The best order of 7 unequal ions in a linear harmonic trap

7 classical particles move on the x axis: 1 of kind A (charge q = 1, trap energy 0.5x²), 4 of kind B (charge q = 1, trap energy 1.5x²), 1 of kind C (charge q = 4, trap energy x²) and 1 of kind D (charge q = 4, trap energy 1.5x²). A pair at distance r adds qq′/r. Find the order in the ground state, and enclose its energy E₀.

Bounds, including the cost of other orders, are rounded outwards (lower ones down, upper ones up), and the closest rival's energy down and its slack up. Percentages come from the printed bounds.

Clusters first. Write each trap energy as kx²/2. The k total 18, so Lagrange's identity bounds the trap energy below by Σ_pairs kk′r²/36, and each pair can be minimized alone.
pair | number | energy | best r | minimum
AB | 4 | (1/12)r² + 1/r | 1.817 | 0.8255
AC | 1 | (1/18)r² + 4/r | 3.302 | 1.8171
AD | 1 | (1/12)r² + 4/r | 2.884 | 2.0801
BB | 6 | (1/4)r² + 1/r | 1.26 | 1.1906
BC | 4 | (1/6)r² + 4/r | 2.289 | 2.6207
BD | 4 | (1/4)r² + 4/r | 2 | 3.0000
CD | 1 | (1/6)r² + 16/r | 3.634 | 6.6039
So E₀ ≥ 43.42. The sum of a triple's three such pair energies has the minimum (certified as below) ABB 3.0098 (×6), ABC 5.3170 (×4), ABD 6.0007 (×4), CAD 11.1618 (×1), BBB 3.9850 (×4), BBC 6.7378 (×6), BBD 7.6105 (×6), CBD 12.3069 (×4). Each pair lies in 5 triples, and dividing the total by 5 gives E₀ ≥ 45.14. The 35 clusters of 4, divided by 10, give 46.69. The 21 clusters of 5, divided by 10, give 48.12.

In a fixed order each pair energy is convex in x′ − x, so it lies above its tangent at trial positions, a constant force qq′/r². The particles then decouple. With G the net force on one from the others, minimizing kx²/2 − Gx gives E ≥ E_trial − Σ (kx − G)²/(2k) for that whole order. Take CABBBBD at −2.72, −1.41, −0.74, −0.21, 0.3, 0.85, 2.08. For each later particle, a row gives the distance, the pair energy and the force on that particle.
C₁ | 1.31, 3.05344, 2.3309 | 1.98, 2.0202, 1.0203 | 2.51, 1.59363, 0.6349 | 3.02, 1.3245, 0.4386 | 3.57, 1.12045, 0.3139 | 4.8, 3.33333, 0.6944
A₂ | 0.67, 1.49254, 2.2277 | 1.2, 0.83333, 0.6944 | 1.71, 0.5848, 0.342 | 2.26, 0.44248, 0.1958 | 3.49, 1.14613, 0.3284
B₃ | 0.53, 1.88679, 3.56 | 1.04, 0.96154, 0.9246 | 1.59, 0.62893, 0.3956 | 2.82, 1.41844, 0.503
B₄ | 0.51, 1.96078, 3.8447 | 1.06, 0.9434, 0.89 | 2.29, 1.74672, 0.7628
B₅ | 0.55, 1.81818, 3.3058 | 1.78, 2.24719, 1.2625
B₆ | 1.23, 3.25203, 2.6439
particle | G | kx | slack
C₁ | −5.433 | −5.44 | 1.23×10⁻⁵
A₂ | −1.4574 | −1.41 | 0.00112
B₃ | −2.1352 | −2.22 | 0.00120
B₄ | −0.6082 | −0.63 | 7.92×10⁻⁵
B₅ | 0.9816 | 0.9 | 0.00111
B₆ | 2.4572 | 2.55 | 0.00144
D₇ | 6.195 | 6.24 | 0.000338
The rows' pair energies sum to 12.44555 + 4.49928 + 4.8957 + 4.6509 + 4.06537 + 3.25203, and the trap adds 16.98835. The minimum for CABBBBD is therefore in [50.7918, 50.7972].

trial for CABBBBD | lower | upper | gap/E₀
equal spacing 0.8 from −2.7, matched to the equilibrium | 18 | 55 | 73%
equilibrium rounded to 0.1 | 50.42 | 50.85 | 0.85%
equilibrium rounded to 0.01 | 50.7918 | 50.7972 | 0.011%
equilibrium rounded to 0.001 | 50.79643 | 50.79656 | 0.00026%
Measured from the final upper bound, the cluster bounds leave 15%, 11%, 8.1% and 5.3%.

The closest rival, CBBBBAD, taken at −2.5, −1.05, −0.49, 0.02, 0.53, 1.15, 2.28, has the unbalanced forces 0.041, 0.022, −0.05, −0.123, 0.145, −0.019, −0.036, so it can't go below its energy less its slack, 51.301 − 0.008 = 51.293. Certifying all 105 orders (up to reflection) at their equilibria, in interval arithmetic, took 0.2 s. The table has the lowest 14 and the highest two.
rank | order | spacings | E, at least
1 | CABBBBD | 1.31, 0.68, 0.53, 0.51, 0.54, 1.23 | 50.79654
2 | CBBBBAD | 1.44, 0.56, 0.51, 0.52, 0.62, 1.13 | 51.301
3 | ADBBBBC | 1.30, 1.08, 0.53, 0.52, 0.56, 1.45 | 51.359
4 | CBABBBD | 1.41, 0.52, 0.53, 0.50, 0.54, 1.22 | 51.97
5 | CBBBABD | 1.44, 0.55, 0.50, 0.51, 0.51, 1.20 | 52.17
6 | CBBABBD | 1.43, 0.54, 0.49, 0.49, 0.53, 1.22 | 52.36
7 | ACBBBBD | 1.24, 1.19, 0.54, 0.51, 0.55, 1.23 | 52.38
8 | ABBBBDC | 0.96, 0.56, 0.51, 0.51, 0.97, 1.87 | 54.32
9 | ABDBBBC | 0.97, 0.86, 0.91, 0.52, 0.56, 1.46 | 54.88
10 | BDBBBAC | 0.87, 0.95, 0.52, 0.53, 0.68, 1.31 | 55.69
11 | ABBBDBC | 0.96, 0.56, 0.51, 0.85, 0.89, 1.49 | 56.21
12 | ABBDBBC | 0.96, 0.56, 0.82, 0.86, 0.56, 1.47 | 56.36
13 | BABBBDC | 0.52, 0.58, 0.50, 0.51, 0.97, 1.86 | 56.69
14 | BDBBABC | 0.86, 0.95, 0.51, 0.53, 0.51, 1.42 | 56.96
104 | BBADCBB | 0.53, 0.44, 0.80, 1.30, 0.75, 0.54 | 72.38
105 | BBACDBB | 0.52, 0.44, 0.79, 1.28, 0.76, 0.55 | 72.69
The first equilibrium's energy is at most 50.79655. So 50.79654 ≤ E₀ ≤ 50.79655, and the ground state is CABBBBD. Any inequivalent order costs at least 0.50 more, about 0.98% of E₀.